Casimir bounds for Fe₆Mn as a centred wheel with 6 spokes

Sites 1…6 are Fe³⁺ (s = 5/2); site 7 is Mn²⁺ (s = 5/2). H = Σ J Sᵢ·Sⱼ over 12 bonds (model values, cm⁻¹):
J = 20 on 1–2, 1–6, 2–3, 3–4, 4–5, 5–6
J = 10 on 1–7, 2–7, 3–7, 4–7, 5–7, 6–7
Bound E₀, the lowest of its 279,936 energies, by splitting H into solvable pieces.

Bounds are rounded outwards (lower ones down, upper ones up). Gaps, the slack and its shares come from the printed numbers.

If H is a sum of pieces, E₀ is at least the sum of their lowest eigenvalues. S(A) sums the spins on the sites A, so S(A)² = Σ s(s+1) + 2Σ Sᵢ·Sⱼ. Two such spins of sizes a and b, coupled to c (written a ⊗ b → c), have S(A)·S(B) = [c(c+1) − a(a+1) − b(b+1)]/2. Images are under the 12 symmetries generated by (2 6)(3 5) and (1 2 3 4 5 6).

Minimizing each bond, E₀ ≥ −6×20×(5/2)×(5/2 + 1) − 6×10×(5/2)×(5/2 + 1) = −1575. That would need S₇·S(1…6) = −6×8.75 = −52.5, below its minimum −40.

A star is a site with some of its neighbours. A linear program shares the couplings among stars:
  10 S₁·S(2,6,7) ≥ −10×(5/2)×(15/2 + 1) = −212.5; likewise S₂·S(1,3,7), S₃·S(2,4,7), S₄·S(3,5,7), S₅·S(4,6,7) and S₆·S(1,5,7)
Pairs in several pieces get their full J: 2×10 = 20 on 1–2 (and pairs equivalent by symmetry). So E₀ ≥ −6×212.5 = −1275. No weights do better: ⟨Sᵢ·Sⱼ⟩ = −7.5 on 1–2, 1–6, 2–3, 3–4, 4–5, 5–6; −6.25 on 1–7, 2–7, 3–7, 4–7, 5–7, 6–7 obeys all such inequalities at this energy. But it makes S(1,2,7)² = 26.25 + 2×(−7.5 − 2×6.25) = −13.75, below its minimum 0.75.

Adding triangles:
  7.5 S₁·S(2,6) ≥ −7.5×(5/2)×(5 + 1) = −112.5; likewise S₂·S(1,3), S₃·S(2,4), S₄·S(3,5), S₅·S(4,6) and S₆·S(1,5)
  2.5 S(1,2,7)² ≥ 2.5×(1/2)×(3/2) = 1.875; likewise S(1,6,7)², S(2,3,7)², S(3,4,7)², S(4,5,7)² and S(5,6,7)²
Pairs in several pieces get their full J: 2×7.5 + 5 = 20 on 1–2; 2×5 = 10 on 1–7 (and pairs equivalent by symmetry). Subtract the squares' s(s+1) terms, 45×8.75 = 393.75. So E₀ ≥ −6×112.5 + 6×1.875 − 393.75 = −1057.5. Bicliques such as S(1,3)·S(2,7) gain nothing.

S(A)², S(B)² and S(A)·S(B) commute, so mixed pieces are solvable too, bonded or not:
  10 S₇·S(1…6) + 5.8 S(1…6)² is least at 5/2 ⊗ 2 → 1/2: 10×(−7) + 5.8×6 = −35.2
  −5.8 S₁·S(3,4,5) + 2.1 S(3,4,5)² is least at 5/2 ⊗ 5/2 → 5: −5.8×6.25 + 2.1×8.75 = −17.875 [6 images]
  −4.2 S₁·S₃ ≥ −4.2×(5/2)×(5/2) = −26.25; likewise S₁·S₅, S₂·S₄, S₂·S₆, S₃·S₅ and S₄·S₆
Pairs in several pieces get their full J: 11.6 + 2×4.2 = 20 on 1–2; 11.6 + 4.2 − 4.2 − 2×5.8 = 0 on 1–3; 11.6 − 2×5.8 = 0 on 1–4 (and pairs equivalent by symmetry). Subtract the squares' s(s+1) terms, 72.6×8.75 = 635.25. So E₀ ≥ −35.2 − 6×17.875 − 6×26.25 − 635.25 = −935.2.

Any state's mean energy bounds E₀ from above. A collinear state with 2, 4, 6 down frustrates 1–7, 3–7, 5–7 and gives −6×125 − 3×62.5 + 3×62.5 = −750. In a coupled state Sᵢ acts as gᵢS(A) (projection theorem), with g = 1 at first. Joining A to B adds the energy K times the product S(A)·S(B), where K = Σ J gᵢgⱼ over the bonds between them:
  Align S(1,3,5) to 15/2: g = 1/3.
  Align S(2,4,6) to 15/2: g = 1/3.
  S(1,3,5) with S(2,4,6), 15/2 ⊗ 15/2 → 2: product (6 − 63.75 − 63.75)/2 = −60.75, K = 6×20×(1/3)×(1/3) = 40/3, energy −810; g scales by 1/2 and 1/2.
  S(1…6) with S₇, 2 ⊗ 5/2 → 1/2: product (0.75 − 6 − 8.75)/2 = −7, K = 6×10×(1/6) = 10, energy −70.
So E₀ ≤ −810 − 70 = −880, with S = 1/2.

method | certified E₀ | relative gap to −907.20
12 bonds | ≥ −1575.00 | 74%
+ 81 stars | ≥ −1275.00 | 41%
+ 6 triangles | ≥ −1057.50 | 17%
+ 6 bicliques | ≥ −1057.50 | 17%
13 pieces as above | ≥ −935.20 | 3.1%
best mixed pieces found (<0.1 s) | ≥ −935.01 | 3.1%
SDP, ⟨O†O⟩ ≥ 0 for O linear in the spins (4 moments, <0.1 s) | ≥ −1082.82 | 19%
SDP, O quadratic (34 moments, <0.1 s) | ≥ −909.69 | 0.27%
collinear | ≤ −750.00 | 17%
coupled | ≤ −880.00 | 3.0%
matrix-product state (54 multiplets kept, S = 1/2, 1 s) | ≤ −907.20 | 0

Uncertified ⟨Sᵢ·Sⱼ⟩, averaged over images, in the matrix-product state (coupled state in brackets): −6.98 (−6.75) on 1–2, −1.17 (−1.17) on 1–7. The last split's slack, −907.2 + 935.2 = 28, divides among its pieces by how far their means in that state (from unrounded correlations) exceed their minima:
piece | mean | minimum | share with images
−5.8 S₁·S(3,4,5) + 2.1 S(3,4,5)² | −14.7 | −17.875 | 68%
−4.2 S₁·S₃ | −24.76 | −26.25 | 32%
10 S₇·S(1…6) + 5.8 S(1…6)² | −35.2 | −35.2 | 0%